Entropy of a four-state model with exclusions up to second neighbours on the square lattice

Each site of the infinite square lattice is in one of the states a, b, c, d. Nearest neighbours may not form the pairs bd or cc, and diagonal neighbours may not form the pairs ab, bd or dd, in either order. All allowed configurations have weight 1. Bound κ = lim Z^(1/N), where Z sums these weights on a rectangle of N sites with free boundaries. The entropy per site is ln κ.

Bounds are rounded outwards (lower ones down, upper ones up), and the gaps between them come from the printed numbers.

Let λₙ and μₙ be the growth factors of Z per row on an open strip and on a cylinder, with rows of n sites. Building Z column by column instead uses a matrix S that is symmetric, because the weights are mirror symmetric. Rayleigh's principle for S, with half of a strip as trial vector, gives κ^(n−m) ≥ λₙ/λₘ for odd m < n, and tr Sⁿ gives κⁿ ≤ μₙ for even n (Calkin–Wilf).

Each growth factor is the top eigenvalue of a transfer matrix T. Rows equivalent under spatial symmetry form one class, as do those joined by a slash, which continue alike. Entry (i, j) sums the weights of all rows of class j that can follow one of class i. Rows that are forbidden, or that nothing can follow, are left out.

Strip of 1, on a, b, c, d: T = [1 1 1 1; 1 1 1 0; 1 1 0 1; 1 0 1 1] has the characteristic factor x² − 3x − 1, so λ₁ = (3 + √13)/2 ≈ 3.3028.
Strip of 2, on aa, ab, ac, ad, bb, bc, cd, dd: T = [1 0 2 2 0 0 2 1; 0 1 1 0 0 1 0 0; 1 1 1 2 0 0 1 1; 1 0 2 1 0 0 1 0; 0 0 0 0 1 2 0 0; 0 1 0 0 1 1 0 0; 1 0 1 1 0 0 0 0; 1 0 2 0 0 0 0 0] maps (222, 43, 178, 155, 5, 11, 103, 107) to (1201, 232, 963, 836, 27, 59, 555, 578), so 59/11 ≤ λ₂ ≤ 963/178. Numerically, λ₂ ≈ 5.4029. Closing it changes nothing, so μ₂ = λ₂.
Cylinder of 3, on aaa, aac, aad, acd, add/ddd, bbb, bbc, cdd: T = [1 3 3 6 4 0 0 3; 1 2 3 4 4 0 0 2; 1 3 1 2 0 0 0 0; 1 2 1 1 0 0 0 0; 1 3 0 0 0 0 0 0; 0 0 0 0 0 1 3 0; 0 0 0 0 0 1 2 0; 1 2 0 0 0 0 0 0] has the characteristic factor x⁶ − 5x⁵ − 45x⁴ + 28x³ + 52x² − 13x − 4, so μ₃ ≈ 9.4067.
Cylinder of 4, on aaaa, aaab/abad, aaac, aaad/adad, aacd/adcd, aadd/addd/dddd, abab, abac, abbb, abcb, acac, acad, acdc, acdd/cddd, bbbb, bbbc, bcbc, cdcd: T = [1 0 4 6 12 9 0 0 0 0 2 4 4 12 0 0 0 2; 0 0 0 0 0 0 0 0 0 0 1 0 1 0 0 0 0 0; 1 0 3 6 9 9 0 0 0 0 1 3 2 9 0 0 0 1; 1 0 4 3 6 0 0 0 0 0 2 2 2 0 0 0 0 1; 1 0 3 3 3 0 0 0 0 0 1 2 0 0 0 0 0 0; 1 0 4 0 0 0 0 0 0 0 2 0 0 0 0 0 0 0; 0 0 0 0 0 0 1 2 0 2 1 0 0 0 0 0 1 0; 0 0 0 0 0 0 1 2 0 1 1 0 1 0 0 0 0 0; 0 0 0 0 0 0 0 0 0 0 0 0 0 0 0 0 1 0; 0 0 0 0 0 0 1 1 0 2 0 0 0 0 0 0 1 0; 1 4 2 6 6 9 1 2 0 0 1 2 2 6 0 0 0 1; 1 0 3 3 6 0 0 0 0 0 1 1 2 0 0 0 0 1; 1 2 2 3 0 0 0 1 0 0 1 2 0 0 0 0 0 0; 1 0 3 0 0 0 0 0 0 0 1 0 0 0 0 0 0 0; 0 0 0 0 0 0 0 0 0 0 0 0 0 0 1 4 2 0; 0 0 0 0 0 0 0 0 0 0 0 0 0 0 1 3 1 0; 0 0 0 0 0 0 1 0 2 2 0 0 0 0 1 2 1 0; 1 0 2 3 0 0 0 0 0 0 1 2 0 0 0 0 0 0], so μ₄ ≈ 20.981.

Each eigenvalue lies between a Rayleigh quotient and the largest ratio (Tv)ᵢ/vᵢ of a positive vector (Collatz–Wielandt), and what follows uses those enclosures unrounded, or the exact values. The table takes the best m, and gives the least gap so far in ln κ over the entropy, Δ ≈ 0.753 per site.
n | m | κ ≥ | κ ≤ | gap/Δ | time
2 | 1 | 1.6358 | 2.3245 | 47% | <0.01 s
3 | 1 | 1.9038 | – | 27% | <0.01 s
4 | 3 | 2.0750 | 2.1403 | 4.1% | <0.01 s
5 | 3 | 2.1119 | – | 1.8% | <0.01 s
6 | 3 | 2.1114 | 2.1260 | 0.88% | 0.03 s
7 | 5 | 2.1205 | – | 0.34% | 0.05 s
8 | 5 | 2.12041 | 2.12412 | 0.23% | 2 s
9 | 7 | 2.1228 | – | 0.083% | 2 s

Parity matters here: λ₃/λ₂ = 2.216 exceeds κ and μ₃^(1/3) = 2.111 is below κ. The trial vector may also weight the states a, b, c, d along each side of the strip: (3, 0, 2, 2) lifts √(λ₃/λ₁) from 1.9038 to 2.1137, and (5, 0, 4, 3) lifts √(λ₅/λ₃) from 2.11199 to 2.12356.

Altogether 2.12356 ≤ κ ≤ 2.12412, so 0.75309 ≤ ln κ ≤ 0.75336. With activities exp(∓0.1) for state a, μ₈ gives κ ≤ 2.00189 and κ ≤ 2.25671. By convexity, with κ ≥ 2.12356, its share ρ of the sites obeys 0.590 ≤ ρ ≤ 0.609.